The ground-state spin of Cr₈ as a butterfly with four outer sites

All 8 sites are Cr³⁺ (s = 3/2). H = Σ J Sᵢ·Sⱼ over 13 bonds (model values, cm⁻¹):
J = 20 on 1–5, 1–6, 2–7, 2–8
J = 8 on 1–2
J = 4 on 1–3, 1–4, 2–3, 2–4, 3–5, 3–7, 4–6, 4–8
Without diagonalizing, which total spin from 0 to 12 has the least energy E(S)? M is the total Sᶻ.

Bounds are rounded outwards (lower ones down, upper ones up) unless marked “about”. Differences and the percentage come from the printed bounds.

Lieb–Mattis fails on the loop 1–2–3–1, with its 3 antiferromagnetic bonds. A best collinear state turns 2, 5, 6 down and frustrates 1–3, 1–4, 3–7, 4–8, for an energy −270 + 2×36 = −198 and |M| = 3. Others tie with it at |M| = 0.

S(A) sums the spins on the sites A, and a ⊗ b → c gives the sizes of two spins and of their sum. In a coupled state Sᵢ acts as gᵢS(A) (projection theorem), with g = 1 at first. Joining A to B adds the energy K times the product S(A)·S(B), where K = Σ J gᵢgⱼ over the bonds between them:
  Align S(3,4) to 3: g = 1/2.
  Align S(5,6) to 3: g = 1/2.
  Align S(7,8) to 3: g = 1/2.
  S₂ with S(7,8), 3/2 ⊗ 3 → 3/2: product (3.75 − 3.75 − 12)/2 = −6, K = 2×20×(1/2) = 20, energy −120; g scales by (3.75 − 6)/3.75 = −3/5 and 8/5.
  S₁ with S(5,6), 3/2 ⊗ 3 → 3/2: product (3.75 − 3.75 − 12)/2 = −6, K = 2×20×(1/2) = 20, energy −120; g scales by (3.75 − 6)/3.75 = −3/5 and 8/5.
  S(1,5,6) with S(2,7,8), 3/2 ⊗ 3/2 → 1: product (2 − 3.75 − 3.75)/2 = −2.75, K = 8×(−3/5)×(−3/5) = 2.88, energy −7.92; g scales by 1/2 and 1/2.
  S(1,2,5,6,7,8) with S(3,4), 1 ⊗ 3 → 2: product (6 − 2 − 12)/2 = −4, K = 4×4×(−3/10)×(1/2) + 4×4×(2/5)×(1/2) = 0.8, energy −3.2.
So min E ≤ −2×120 − 7.92 − 3.2 = −251.12, with S = 2. A matrix-product state certifies E(1) ≤ −259.07. Any sector with a lower bound above that is out.

Split H − 62M into solvable pieces, whose minima add up to a lower bound. M′ is a piece's own M:
  4 S₃·S₅ − 12M′ is least at 3/2 ⊗ 3/2 → 2: 4×(−0.75) − 12×2 = −27; likewise S₃·S₇, S₄·S₆ and S₄·S₈
  20 S₁·S(5,6) − 50M′ is least at 3/2 ⊗ 3 → 3/2: 20×(−6) − 50×(3/2) = −195; likewise S₂·S(7,8)
  2 S(1,2,3)² − 6M′ is least at spin 1/2: 2×0.75 − 6×(1/2) = −1.5; likewise S(1,2,4)²
Bonds in several pieces get their full J: 2×4 = 8 on 1–2 (and bonds equivalent by symmetry). The pieces' fields total 50 + 2×6 = 62 on 1, 2; 2×12 + 6 = 30 on 3, 4; 50 + 12 = 62 on 5, 6, 7, 8. The field missing on single spins costs at most 2×32×(3/2) = 96. Subtract the squares' s(s+1) terms, 45. The sum is −4×27 − 2×195 − 2×1.5 − 96 − 45 = −642, so at M = S, E(S) ≥ −642 + 62S. That reaches −259.07 at S ≈ 6.18, and excludes S ≥ 7.

A moment bound minimizes ⟨H⟩ requiring only ⟨O†O⟩ ≥ 0 for spin polynomials O of a given degree (at degree 3, scalars and vectors on connected sites), and that S² acts as S(S+1) in the moments used. Optimality adds two facts about a sector's lowest state: ⟨[H, Sᵢ·Sⱼ×Sₖ]⟩ = 0, and ⟨[O, [H, O]]⟩ ≥ 0 for O = Σ c Sᵢ·Sⱼ. Certified bounds on E(S) (costs are for S = 1), with a dash where one wasn't run:
S | multiplets | degree 1 (10 moments, <0.1 s) ≥ | degree 2 (128, <0.1 s) ≥ | + optimality (128, 0.2 s) ≥ | + degree 3 (645, 0.7 s) ≥ | trial ≤
0 | 364 | −335.95 | −260.70 | −260.29 | −259.04 | −258.73
1 | 1000 | −335.95 | −260.72 | −260.52 | −259.42 | −259.07
2 | 1400 | −335.94 | −259.38 | −259.23 | −258.29 | −257.88
3 | 1505 | −334.00 | −255.74 | – | – | –
4 | 1351 | −328.90 | −249.74 | – | – | –
5 | 1044 | −320.66 | −241.62 | – | – | –
6 | 700 | −308.68 | −230.64 | – | – | –
The spins not listed are already excluded.

Degree 1 removes none; degree 2 removes S = 3 to 6; optimality removes none; degree 3 removes S = 0 and 2. E(1) is enclosed to 0.35 cm⁻¹ (0.14% of 259.07). So the ground state has S = 1, and not the collinear 0 or 3. The lowest level of another spin lies between −259.04 + 259.07 = 0.03 and −258.73 + 259.42 = 0.69 cm⁻¹ higher. In H − hM, no higher spin crosses before h = −258.29 + 259.07 = 0.78 cm⁻¹, about 0.84 T at g = 2 (0.9337 cm⁻¹ per tesla).

Uncertified mean ⟨Sᶻᵢ⟩ at M = S = 1 in the last relaxation (trial state in brackets): 0.06 (0.06) on {1,2}, 0.88 (0.89) on {3,4}, −0.22 (−0.22) on {5,6,7,8}. Over all sites they add up to M, apart from rounding.